Local-energy lower bounds in the S sector of charges −2, −1, +2 with masses 4, 1, ∞

Particles 1, 2 and 3 have charges −2, −1, +2 and masses 4, 1, ∞, and move in continuous space. With ħ = 1,
H = p₁²/8 + p₂²/2 − 4/r₁ − 2/r₂ + 2/r₁₂,
where r₁ and r₂ are measured from particle 3.
The S sector has L = 0 and even parity. Its continuum starts at E∞ = −32, the 1s energy of the pair (1, 3). Bound the bottom E₁ of its spectrum from below without knowing any higher level, with gaps relative to |E∞|.

Bounds are rounded outwards (lower ones down, upper ones up). Gaps come from the printed numbers, as does the final percentage, which is rounded up.

Barta's inequality. Take φ = exp(−S), which needn't be normalizable. Writing ψ = φf gives ⟨H⟩ = ∫ |φ|² Σᵢ|∇ᵢf|²/(2mᵢ) + ⟨Hφ/φ⟩, so E₁ is at least the infimum of the local energy Hφ/φ = V + Σᵢ(ΔᵢS − |∇ᵢS|²)/(2mᵢ). The poles of the potential V cancel if S's slope in each distance is exactly that pair's reduced mass times its attraction, here 4 × 4, 1 × 2 and −0.8 × 2. That gives S₀ = 16r₁ + 2r₂ − 1.6r₁₂ and, with θᵢ the angle at particle i,
Hφ/φ = −35.6 + 6.4 cos θ₁ + 3.2 cos θ₂.
This is least on a straight line, since a stationary triangle would need all three cosines' coefficients to share a strict sign. With particle 1, 2 or 3 in the middle it is −38.8, −32.4 or −26, so E₁ ≥ −38.8. Dropping the repulsion gives −34, which is better. From above, 111 Hylleraas terms reach only −31.99986, so the bound is E₁ ≤ E∞ ≤ −32.00000.

Cubic corrections. Take S = S₀ + P/(ℓ² + r₁² + r₂²) with ℓ = 0.2, where the cubic P leaves those slopes unchanged wherever two particles meet. Hφ/φ is concave in P, so the best P solves a convex problem. Its terms were dropped one at a time, always the one least missed on a sample of triangles. The table admits them in the reverse order, and gives the best bound so far:
term added | E₁ ≥ | gap/|E∞|
r₂(r₁² − r₁₂²) | −38.8 | 0.21
r₂² | −36.28 | 0.13
r₁³ | −33.05 | 0.033
r₁² | −32.722 | 0.023
r₂³ | −32.333 | 0.010
[r₁r₂(r₁ + r₂ − r₁₂) + r₁₂(r₁² + r₂²)/2] | −32.309 | 0.0097
r₁₂³ | −32.153 | 0.0048
r₁(r₂² − r₁₂²) | −32.0469 | 0.0015
r₁₂² | −32.0331 | 0.0010
r₁₂(r₁² − r₂²) | −32.0331 | 0.0010
With all the terms, ℓ = 0.07 gives −32.09, ℓ = 0.4 gives −32.0917, ℓ = 0.9 gives −32.516 and ℓ = 2 gives −33.52.

Certificates. Clearing denominators turns Hφ/φ − E into a polynomial of degree 11, and its Bernstein coefficients are checked to be nonnegative on boxes of size and shape that cover all triangles, however large. With P's coefficients rounded, which can cost a little,
P = 0.688r₂² − 1.17r₂(r₁² − r₁₂²) proves E₁ ≥ −36.28;
P = 0.081r₂² − 1.5r₁³ − 0.83r₂(r₁² − r₁₂²) proves E₁ ≥ −33.08;
P = 0.6283r₁² + 0.4386r₂² − 2.319r₁³ − 1.285r₂³ − 0.6825r₁₂³ − 1.604r₂(r₁² − r₁₂²) + 0.8581[r₁r₂(r₁ + r₂ − r₁₂) + r₁₂(r₁² + r₂²)/2] proves E₁ ≥ −32.155. On a few triangles, the local energy of S₀ compares as follows with that for the last P, whose three parts use the unrounded slopes:
r₁, r₂, r₁₂ | Hφ/φ for S₀ | S's three slopes | V | terms linear in S | quadratic term | Hφ/φ
0.07, 0.14, 0.07 | −38.80 | 16.5, 2.52, −1.24 | −42.86 | 54.54 | −40.14 | −28.46
0.07, 0.35, 0.28 | −38.80 | 16.1, 1.26, −0.480 | −55.71 | 58.27 | −34.68 | −32.12
0.07, 0.35, 0.42 | −26.00 | 15.8, 1.80, −0.740 | −58.10 | 56.29 | −28.84 | −30.65
0.14, 0.07, 0.07 | −32.40 | 16.0, 2.49, −1.48 | −28.57 | 35.10 | −34.24 | −27.71
0.21, 0.28, 0.35 | −29.20 | 14.8, 2.48, −1.20 | −20.48 | 18.40 | −26.26 | −28.34
0.28, 0.35, 0.07 | −38.80 | 14.9, 1.72, −1.31 | 8.571 | −5.376 | −33.018 | −29.823
0.35, 0.14, 0.28 | −30.68 | 14.0, 2.77, −1.69 | −18.57 | 19.54 | −26.27 | −25.30
0.42, 0.56, 0.7 | −29.20 | 14.1, 2.39, −1.10 | −10.24 | 8.34 | −23.90 | −25.80

What holds the cubic bound down at ℓ = 0.2. The dual optimum (uncertified) is a distribution over the triangles where Hφ/φ is least. Each row merges nearby triangles and shows the heaviest:
weight | r₁, r₂, r₁₂
91% | infinitely large, as ≈ 0 : 1.00 : 1.00 (flat)
7% | 0.095, 0.383, 0.428
2% | 0.057, 0.277, 0.220 (flat)
< 1% | all others

Higher degrees. Take S = S₀ + P/(ℓ² + r₁² + r₂²)ⁿ, with P of degree 2n + 1 and ℓ from a coarse scan:
n | coefficients | ℓ | E₁ ≥ | gap/|E∞| | seconds
1 | 10 | 0.2 | −32.0331 | 0.0010 | 3
2 | 40 | 1 | −32.00521 | 1.6e-4 | 20
3 | 98 | 2 | −32.00238 | 7.4e-5 | 100
At n = 2 the proof falls short of the optimum on sampled triangles by over 15% of the gap, so these functions may allow a better bound.
At n = 3 the proof falls short of the optimum on sampled triangles by over 15% of the gap, so these functions may allow a better bound.
So −32.00238 ≤ E₁ ≤ −32.00000. That doesn't decide whether particle 2 binds, but any binding is under 0.0075% of |E∞|.